Electrons at fillings 1/4, 3/8 and 3/5 of graphene's N = 1 Landau level, between two metal gates

Spin-polarized electrons on the infinite plane are confined to graphene's N = 1 Landau level, with ν particles per flux quantum. Lengths are in magnetic lengths ℓ, and energies in e²/ℓ. Metal planes lie at distance 4 on both sides. The pair potential is v(r) = Σⱼ (−1)ʲ/√(r² + 64j²), summed over all integers j, with transform v̂(k) = 2π tanh(4k)/k. The level's form factor is F = 1 − (1/4)x, with x = k². We bound ε, the least interaction energy per particle less the uniform mean field, in this projected model.

Bounds are rounded outwards: lower ones and their terms down, and upper ones (the trial states' energies) up. Gaps and percentages come from the printed numbers.

The guiding centres Rⱼ have a structure factor s = ⟨|Σⱼ exp(ik·Rⱼ)|²⟩/N ≥ 0, averaged over angles and without the mean density's peak. Write x = k² and [f] = ∫s f exp(−x/2) dx. A particle has on average aₘ = 2ν − 2(−1)ᵐ + [Lₘ] ≥ 0 partners of relative angular momentum m, with Laguerre's Lₘ(x). The statistics make aₘ = 0 for even m. Pairs of holes can't be negative in number either, so aₘ ≥ 8 − 4/ν for odd m. With U = (1 − (1/4)x)² v̂/(4π), ε = ε₀ + [U]/2, where ε₀ = −½∫U exp(−x/2) dx = −0.34743, rounded down. Since s ≥ 0, any W ≤ U has [W] ≤ [U]. A certificate is a W whose moment the constraints bound from below. Interval arithmetic proves each inequality for all x > 0.

Those are the pair constraints. For three-fermion operators O, ⟨O†O + OO†⟩ ≥ 0 gives matrix conditions on the same unknowns. T2 is for a pair with odd m and a hole with angular momentum j about it, up to some m + j. Its diagonal is aₘ/4 + [ψ] ≥ 1, where ψ = 2(i!/(i + l)!) xˡ Lᵢ⁽ˡ⁾(x)² exp(−x/2), i = min(m, j) and l = |m − j|. T1 is for three particles, up to some total angular momentum, and starts with 3a₁ + a₃ ≥ 16 − 16/(3ν).

ν = 1/4. Use T2 for m = 1 and j = 2, with ψ = x(2 − x)² exp(−x/2).
W = 0.2453L₀ + 0.1158L₁ + 0.04L₂ + 0.0039L₃ + 0.0208ψ = 0.405 − 0.2075x + 0.0517x²/2 − 0.0039x³/6 + 0.0208ψ ≤ U

x | 0.5 | 1 | 2 | 4 | 7.2 | 11.4 | 15
U | 0.5376 | 0.2811 | 0.0884 | 0 | 0.1193 | 0.5068 | 0.9763
W | 0.3259 | 0.2353 | 0.0882 | −0.0080 | 0.1191 | 0.5061 | 0.9442

So [W] = 0.352 − 0.81ν + 0.1106a₁ + 0.0039a₃ + 0.0208(a₁/4 + [ψ] − 1), and ε ≥ −0.34743 + 0.07475 = −0.27268.

ν = 3/8.
W = 0.2221L₀ + 0.0955L₁ + 0.0418L₂ + 0.0071L₃ = 0.3665 − 0.2004x + 0.0631x²/2 − 0.0071x³/6 ≤ U

x | 0.5 | 1 | 2 | 2.7 | 4 | 8 | 15
U | 0.5376 | 0.2811 | 0.0884 | 0.0321 | 0 | 0.1768 | 0.9763
W | 0.2740 | 0.1965 | 0.0824 | 0.0321 | −0.0060 | 0.1766 | 0.4655

So [W] ≥ 0.06034 + 0.0742a₁ + 0.0071(3a₁ + a₃ − 16/9), and ε ≥ −0.34743 + 0.03017 = −0.31726.

ν = 3/5.
W = 0.2221L₀ + 0.0956L₁ + 0.0422L₂ + 0.0079L₃ − 0.0001L₄ = 0.3677 − 0.2033x + 0.0653x²/2 − 0.0075x³/6 − 0.0001x⁴/24 ≤ U

x | 0.5 | 1 | 2 | 2.8 | 4 | 7.2 | 10 | 15
U | 0.5376 | 0.2811 | 0.0884 | 0.0269 | 0 | 0.1193 | 0.3558 | 0.9763
W | 0.2741 | 0.1958 | 0.0816 | 0.0267 | −0.0042 | 0.1188 | 0.3080 | 0.2348

So [W] ≥ 0.03220 + 0.0719(a₁ − 4/3) + 0.0079(3a₁ + a₃ − 64/9), and ε ≥ −0.34743 + 0.01610 = −0.33133.

Upper bounds come from Hartree–Fock states. Uniform occupation gives νε₀, and each density wave adds its direct energy less its exchange. Laughlin's 1/p state has aₘ = 0 for m < p, so its energy is at most the largest that the constraints then allow. Each crystal starts as named and is iterated towards self-consistency, which changes its pattern where marked.

State | ν = 1/4 | ν = 3/8 | ν = 3/5
uniform occupation | −0.0868 | −0.1302 | −0.2084
stripes | −0.2085 (period 4.6) | −0.2465 (period 4.2) | −0.2839 (period 4.1)
triangular Wigner crystal | −0.2443 | −0.2699 | −0.2975 (of holes)
triangular crystal of 2-particle bubbles | −0.1694 | −0.2371 | −0.2797 (of holes)
triangular crystal of 3-particle bubbles | −0.2269 (relaxed to another pattern) | −0.1973 | −0.2564 (of holes)
Laughlin fluid | −0.0197 (1/3 with quasiholes) | – | –
domains of Laughlin's 1/3 and 2/3 | – | −0.1395 | −0.1987

Optimized lower bounds follow, first from the pair constraints up to a given m, and last with one group of them left out.

Constraints | ν = 1/4 | ν = 3/8 | ν = 3/5 | Time
s ≥ 0 alone | −0.3475 | −0.3475 | −0.3475 | –
m ≤ 1 | −0.3220 | −0.3405 | −0.3444 | 0.03 s
m ≤ 3 | −0.2738 | −0.3219 | −0.3353 | 0.06 s
m ≤ 5 | −0.2699 | −0.3195 | −0.3331 | 0.04 s
m ≤ 7 | −0.2699 | −0.3195 | −0.3331 | 0.06 s
m ≤ 11 | −0.2695 | −0.3181 | −0.3323 | 0.08 s
m ≤ 15 | −0.2691 | −0.3180 | −0.3323 | 0.1 s
m ≤ 19 | −0.2691 | −0.3180 | −0.3323 | 0.1 s
pairs and T1 to 15 | −0.2691 | −0.3158 | −0.3301 | 0.2 s
pairs and T2 to 4 | −0.2691 | −0.3180 | −0.3323 | 0.1 s
pairs and T2 to 10 | −0.2676 | −0.3088 | −0.3246 | 0.5 s
pairs and T1 to 15 and T2 to 16 | −0.2642 | −0.3078 | −0.3235 | 1.0 s
m ≤ 19 without the statistics' zeros | −0.2695 | −0.3213 | −0.3351 | –
m ≤ 19 without aₘ ≥ 0 | −0.3408 | −0.3419 | −0.3323 | –
m ≤ 19 without hole pairs | – | – | −0.3439 | –

With gaps relative to the best trial state's gain over uniform occupation:
At ν = 1/4, −0.2642 ≤ ε ≤ −0.2443 (13%); T1 and T2 close 20% of the gap that pairs leave.
At ν = 3/8, −0.3078 ≤ ε ≤ −0.2699 (27%); T1 and T2 close 21% of the gap that pairs leave.
At ν = 3/5, −0.3235 ≤ ε ≤ −0.2975 (29%); T1 and T2 close 25% of the gap that pairs leave.

The first amplitudes at the relaxations' optima are uncertified, and 0 means under 0.0005.

m | 1 | 3 | 5 | 7
pseudopotential Vₘ | 0.333 | 0.145 | 0.0842 | 0.0564
ν = 1/4: aₘ with pair constraints | 0 | 0 | 0.60 | 5.27
with T1 and T2 | 0 | 0 | 2.33 | 0.99
in the best trial state | 0.06 | 0.54 | 1.42 | 1.78
ν = 3/8: aₘ with pair constraints | 0 | 1.37 | 4.63 | 0.57
with T1 and T2 | 0 | 2.40 | 2.17 | 1.15
in the best trial state | 0.46 | 1.80 | 2.13 | 1.34
ν = 3/5: aₘ with pair constraints | 1.33 | 2.70 | 4.21 | 1.42
with T1 and T2 | 1.38 | 3.29 | 2.55 | 1.87
in the best trial state | 1.72 | 2.67 | 2.74 | 2.19